Pairing of 21 active neutrons in the orbits below ²⁰⁸Pb: quasi-spin bounds

Above a frozen core, the model keeps six levels (h9/2, f7/2, i13/2, p3/2, f5/2, p1/2) at ε = 0, 1.1, 1.8, 2.5, 2.8, 3.4 MeV, with room for 5, 4, 7, 2, 3, 1 time-reversed pairs. Of the 21 neutrons, one in h9/2 stays unpaired (seniority 1), and its fixed energy 0 is left out. With p_j pairs in level j, and S₊ = Σ S_j₊ creating a pair in any state,
H = 2.2 p₂ + 3.6 p₃ + 5 p₄ + 5.6 p₅ + 6.8 p₆ − G S₊S₋, G = 0.8 MeV.
Bound the lowest energy E in this sector.

Bounds are rounded outwards (lower ones down, upper ones up), and the terms that go into them to the safe side. Gaps come from the printed numbers, unless stated otherwise.

Blocking leaves Ω = 4, 4, 7, 2, 3, 1 places for 10 pairs. The levels are quasi-spins 2, 2, 7/2, 1, 3/2, 1/2, with S_j₊S_j₋ = p_j(Ω_j − p_j + 1). The Fermi sea p = (4, 4, 2, 0, 0, 0) gives E ≤ 16 − 0.8·(4·1 + 4·1 + 2·6) = 0. The total quasi-spin is ≤ 21/2, so its Casimir gives S₊S₋ ≤ 10·12 = 120 and E ≥ 16 − 0.8·120 = −80. The state φ that attains 120 fills each level to 10/21, and has energy (10/21)·67.6 − 96 ≤ −63.8.

Pair vibrations (RPA). Close the lowest two levels, with eight pairs and energy 8.8. Let b = S_j₋/√Ω_j above and S_j₊/√Ω_j below. Then b†b is at most the number of excitations and [b, b†] ≤ 1, so Bogoliubov's sum of squares for true bosons, if stable, still bounds H from below. Give the bosons the coupling 0.051, and bound the other 0.749 of G by the Casimir. The modes solve
4/z + 4/(z − 2.2) + 7/(3.6 − z) + 2/(5 − z) + 3/(5.6 − z) + 1/(6.8 − z) = 1/0.051.
At z = 2.92 the left side is at most 1.37 + 5.56 + 10.30 + 0.97 + 1.12 + 0.26 < 1/0.051, so this chemical potential is stable, and the roots below that are ≤ 0.22 and 2.68. Their shifts from the closed levels give the zero-point energy, and the two extra pairs count at the chemical potential, so E ≥ 8.8 + 2·2.92 − (0.22 − 0) − (2.68 − 2.2) − 0.749·120 ≥ −76.0.

Schur complement. The state φ draws 10 of 21 places without replacement, so its energy variance is (10·11/20)·[300.4/21 − (67.6/21)²] ≤ 21.69. Orthogonal to φ the quasi-spin is ≤ 19/2, so S₊S₋ ≤ 9·11 and H ≥ 16 − 0.8·99 = −63.2. With φ's energy rounded down, the lower root of (−63.81 − E)(−63.2 − E) = 21.69 gives E ≥ −68.18.

Two-level pieces. Write H as a sum of five pieces, each with one step of the spectrum and a share of G, so that E is at least the sum of their minima. With q pairs above level k, a piece is tridiagonal in q, for two quasi-spins that Perron–Frobenius makes maximal.
k | piece | quasi-spins | q | lowest ≥
1 | 2.2 q − 0.264 S₊S₋ | 2, 17/2 | 6 to 10 | −14.607
2 | 1.4 q − 0.208 S₊S₋ | 4, 13/2 | 2 to 10 | −16.877
3 | 1.4 q − 0.192 S₊S₋ | 15/2, 3 | 0 to 6 | −19.578
4 | 0.6 q − 0.072 S₊S₋ | 17/2, 2 | 0 to 4 | −7.693
5 | 1.2 q − 0.064 S₊S₋ | 10, 1/2 | 0 to 1 | −7.330
Piece 1 has diagonal (−6.864, −6.512, −5.104, −2.64, 0.88) and off-diagonal −0.264·(√308, √480, √486, √320). Shifted by 14.607, its pivots are 7.74, 5.32, 3.22, 1.44, 0.0027 > 0.
Piece 4 has diagonal (−5.76, −5.52, −4.992, −4.176, −3.072) and off-diagonal −0.072·(√320, √486, √480, √308). Shifted by 7.693, its pivots are 1.93, 1.31, 0.785, 0.346, 0.012 > 0.
Piece 5 has diagonal (−7.04, −5.776) and off-diagonal −0.064·(√110). Shifted by 7.330, its pivots are 0.290, 0.00034 > 0.
Summing all five, E ≥ −66.09.

Barta. No off-diagonal element of H is positive, so E is at least the least local energy Hψ/ψ of any ψ > 0. With the amplitude Π x_j^p_j on each placement of the 10 pairs, Hψ/ψ = Σ 2ε_j p_j − G[10 + (Σ p_j/x_j)(Σ (Ω_j − p_j) x_j)]. For x = 1, 0.8796, 0.8044, 0.7445, 0.7202, 0.6767, the five lowest of the 531 fillings p and the highest are
(0, 0, 5, 2, 3, 0): 44.8 − 0.8·(10 + 13.068·9.8039) ≥ −65.70
(4, 4, 2, 0, 0, 0): 16 − 0.8·(10 + 11.034·8.3483) ≥ −65.70
(0, 0, 4, 2, 3, 1): 48 − 0.8·(10 + 13.303·9.9316) ≥ −65.70
(0, 0, 7, 2, 1, 0): 40.8 − 0.8·(10 + 12.778·9.6355) ≥ −65.70
(0, 0, 7, 0, 3, 0): 42 − 0.8·(10 + 12.8677·9.6841) ≥ −65.69
(2, 4, 0, 0, 3, 1): 32.4 − 0.8·(10 + 12.191·9.1198) ≥ −64.55
So E ≥ −65.70.

The projected BCS state (S₁₊ + 0.88 S₂₊ + 0.81 S₃₊ + 0.74 S₄₊ + 0.72 S₅₊ + 0.67 S₆₊)¹⁰|blocked⟩/10! has a squared norm of about 9312, the t¹⁰ coefficient of (1 + t)⁴ (1 + 0.7744 t)⁴ (1 + 0.6561 t)⁷ (1 + 0.5476 t)² (1 + 0.5184 t)³ (1 + 0.4489 t). It has ⟨p⟩ ≈ 2.30, 2.03, 3.25, 0.836, 1.21, 0.368 and, from unrounded values, Σ 2ε_j⟨p_j⟩ ≤ 29.6507 and ⟨S₊S₋⟩ ≥ 118.4322, so E ≤ 29.6507 − 0.8·118.4322 ≤ −65.095. Barta's least and greatest local energies Hψ/ψ for a converged ψ > 0 (531 components, 30 ms) give −65.096 ≤ E ≤ −65.095, with ⟨p⟩ ≈ 2.31, 2.03, 3.25, 0.841, 1.21, 0.368. That upper bound is a gain of 65.095 MeV on the sea, which this projected state matches to these digits.

The column G = 0.8 gives the gap from each lower bound above to −65.095, as a share of that gain. The other two use their own gains, and retuned, unrounded bounds.
method | G = 0.2 | G = 0.8 | G = 3.2 | time
Casimir | 132% | 23% | 5.2% | <1 ms
bosons | 84% | 17% | 3.9% | 0.1 s
Schur | 101% | 4.7% | 0.033% | <1 ms
two-level pieces | 27% | 1.5% | 0.085% | 0.1 s
Barta | 16% | 0.93% | 0.051% | 40 ms